A spin-1 Coulomb problem with Rashba coupling, in a Zeeman field

In effective atomic units, H = ½p² + (S_xp_y − S_yp_x) − 2S_z − 1/r, with spin-1 matrices S. Enclose E, the lowest level with J_z = L_z + S_z = 0, in the 2D continuum.

Bounds, including intermediate ones, are rounded outwards (lower ones down, upper ones up), and each ε up to which W ≥ 0 is proved is rounded down. Gaps and percentages come from the printed numbers.

Without the attraction, H₀ has the lowest band ½p² − √(p_y² + p_x² + 2²). At its minimum the spin lies along the field, and the energy is E₀ = −2.

Absorbing the coupling into a matrix gauge field costs at most (1 + 1)/2, so the diamagnetic inequality gives E ≥ −2 − 1 − 2 = −5. Giving 0.355p² to the attraction puts its lowest level in this sector, n = 1/2, at −2/0.71. Then the band of H₀ − 0.355p² starts at −1²/0.58 − 0.29·2²/2 ≥ −2.305. Together, E ≥ −5.122. From above, the trial function e^(−λr) with n, m, spin = 1/2, 0, 0 has ⟨H⟩ = 0.5λ² − 2λ, and λ = 2 gives E ≤ −2.

To prove E ≥ ε, show that H − ε has no negative eigenvalue. For a share t of the kinetic energy, write H − ε = [t(p² + λ²)/2 − 1/r] + W. The bracket is diagonal in the Sturmians, which are Coulomb functions with the common exponent λ and ⟨1/r⟩ = 1. Its entries are tλn − 1, with n = radial nodes + |m| + ½, so only the first few are negative. If W ≥ 0, then W ≥ WP(PWP)⁻¹PW for any projector P (Aronszajn), and with P on a few Sturmians that leaves a finite matrix. For one function φ, with w = ⟨s, Wφ⟩ on each Sturmian s, the determinant changes sign, so that one negative eigenvalue is lifted, if ⟨φ, Wφ⟩ + Σw²/(tλn − 1) < 0. Sturmians left out of a table have w = 0.

Take t = 0.64, λ = 2 and ε = −3.39. Then the band of H₀ − 0.32p² starts at −1²/0.72 − 0.36·2²/2 = −949/450. That is at least ε + tλ²/2 = −2.11, so W ≥ 0. For the single Sturmian φ with n, m, spin = 1/2, 0, 0, which S_z annihilates,
  Wφ = [0.36/r + 1.39 + (S_xp_y − S_yp_x)]φ.
The table has each operator's element between s and φ at λ = 1. By scaling, w is their sum with the weights 1.39/2 = 0.695 and 1, plus 0.36 for s = φ.
s (n, m, spin) | overlap | S_xp_y − S_yp_x | w | tλn − 1 | w²/(tλn − 1)
1/2, 0, 0 | 1/2 | 0 | 0.7075 | −0.36 | −1.390
3/2, 0, 0 | −1/2 | 0 | −0.3475 | 0.92 | 0.1313
3/2, 1, −1 | 0 | 1/2 | 0.5000 | 0.92 | 0.2717
3/2, −1, +1 | 0 | −1/2 | −0.5000 | 0.92 | 0.2717
The last column and ⟨φ, Wφ⟩ = 0.7075 add up to −0.0078 < 0. That lifts the bracket's only negative entry, so E ≥ −3.39.

A mixture φ = Σ c·s does better, at t = 0.57, λ = 2 and ε = −3.21. Then the band of H₀ − 0.285p² starts at −1²/0.86 − 0.43·2²/2 ≥ −2.02280. That covers ε + tλ²/2 = −2.07. With ⟨X⟩ for ⟨s, Xφ⟩ at λ = 2,
  w = ⟨s, Wφ⟩ = 0.86·n·c + 1.21⟨1⟩ + ⟨S_xp_y − S_yp_x⟩ − 2⟨S_z⟩.
s (n, m, spin) | c | ⟨1⟩ | ⟨S_xp_y − S_yp_x⟩ | ⟨S_z⟩ | w | tλn − 1 | w²/(tλn − 1)
1/2, 0, 0 | 10 | 2.2500 | −1.5000 | 0 | 5.5225 | −0.43 | −70.926
3/2, 0, 0 | 1 | −1.7500 | 0 | 0 | −0.82750 | 0.71 | 0.96445
3/2, 1, −1 | −1 | −0.75000 | 5.0000 | 0.75000 | 1.3025 | 0.71 | 2.3894
3/2, −1, +1 | 2 | 1.5000 | −5.0000 | 1.5000 | −3.6050 | 0.71 | 18.304
5/2, 0, 0 | 0 | −0.50000 | 1.5000 | 0 | 0.89500 | 1.85 | 0.433
5/2, 1, −1 | 0 | 0.43301 | 0.86603 | −0.43301 | 2.2560 | 1.85 | 2.7511
5/2, −1, +1 | 0 | −0.86603 | −0.86603 | −0.86603 | −0.18187 | 1.85 | 0.0179
Here Σ cw = 45.89 and the last column sums to −46.07. Their total is negative, so E ≥ −3.21.

Now P takes all Sturmians with n ≤ N. The upper bound is Rayleigh–Ritz's in the same shells, with its own λ, and both are checked in interval arithmetic.
N | functions | λ | t | lower | upper | gap/binding | seconds, given λ
1/2 | 1 | 2 | 0.64 | −3.39 | −2.0 | 1.2 | 0.009
3/2 | 4 | 1.9 | 0.617 | −3.190 | −3.097 | 0.081 | 0.01
5/2 | 7 | 1.9 | 0.604 | −3.1471 | −3.1423 | 0.0042 | 0.01
9/2 | 13 | 1.9 | 0.6 | −3.14564369 | −3.14564333 | 3.1e-7 | 0.009
The binding energy obeys 1.14564333 ≤ E₀ − E ≤ 1.14564369, and relative gaps use its lower end. The earlier lower bounds fall short of the best upper one by 162% (diamagnetic inequality), 173% (shared kinetic energy), 21% (one-function projection) and 5.6% (mixture).

Perturbation theory from −2 adds −1 (|m| = 1) at second order. Its total, −3.000, is above the best upper bound by 13% of the binding energy.

At N = 5/2 and λ = 1.9, a small t leaves more Sturmians with tλn < 1, and a large t makes W ≥ 0 fail sooner:
t | 1/(tλ) | W ≥ 0 is proved up to ε = | lower
0.06 | 8.77 | −2.109 | none found
0.2 | 2.63 | −2.361 | −3.237
0.3 | 1.75 | −2.542 | −3.165
0.604 | 0.871 | −3.145 | −3.1471
0.8 | 0.658 | −4.344 | −4.35

The best Ritz function's moments (uncertified), with the first trial's in brackets, are ⟨1/r⟩ ≈ 3.45 (4.00), ⟨r⟩ ≈ 0.625 (0.500), ⟨S_xp_y − S_yp_x⟩ ≈ −1.58 (0) and ⟨S_z⟩ ≈ 0.315 (0). The weights of abs(m) = 0 and 1 are 0.6253 and 0.3747.

Varying a factor on the coupling, which leaves E₀ the same:
factor | binding at least | at most
0.3 | 0.3153 | 0.3154
0.7 | 0.7175 | 0.7176
1 | 1.1456 | 1.1457
1.4 | 1.8595 | 1.8597

The sector's lowest level of H + gS_z is concave in g, and its slope is the mean ⟨S_z⟩. So the chords between lower bounds at ±g and E ≤ −3.14564333 enclose that mean.
g | lower at g | lower at −g | mean ≥ | ≤
0.6 | −2.99890690 | −3.38833012 | 0.24 | 0.41
0.06 | −3.12720353 | −3.16504366 | 0.307 | 0.324
0.006 | −3.14375707 | −3.14753992 | 0.3143 | 0.3161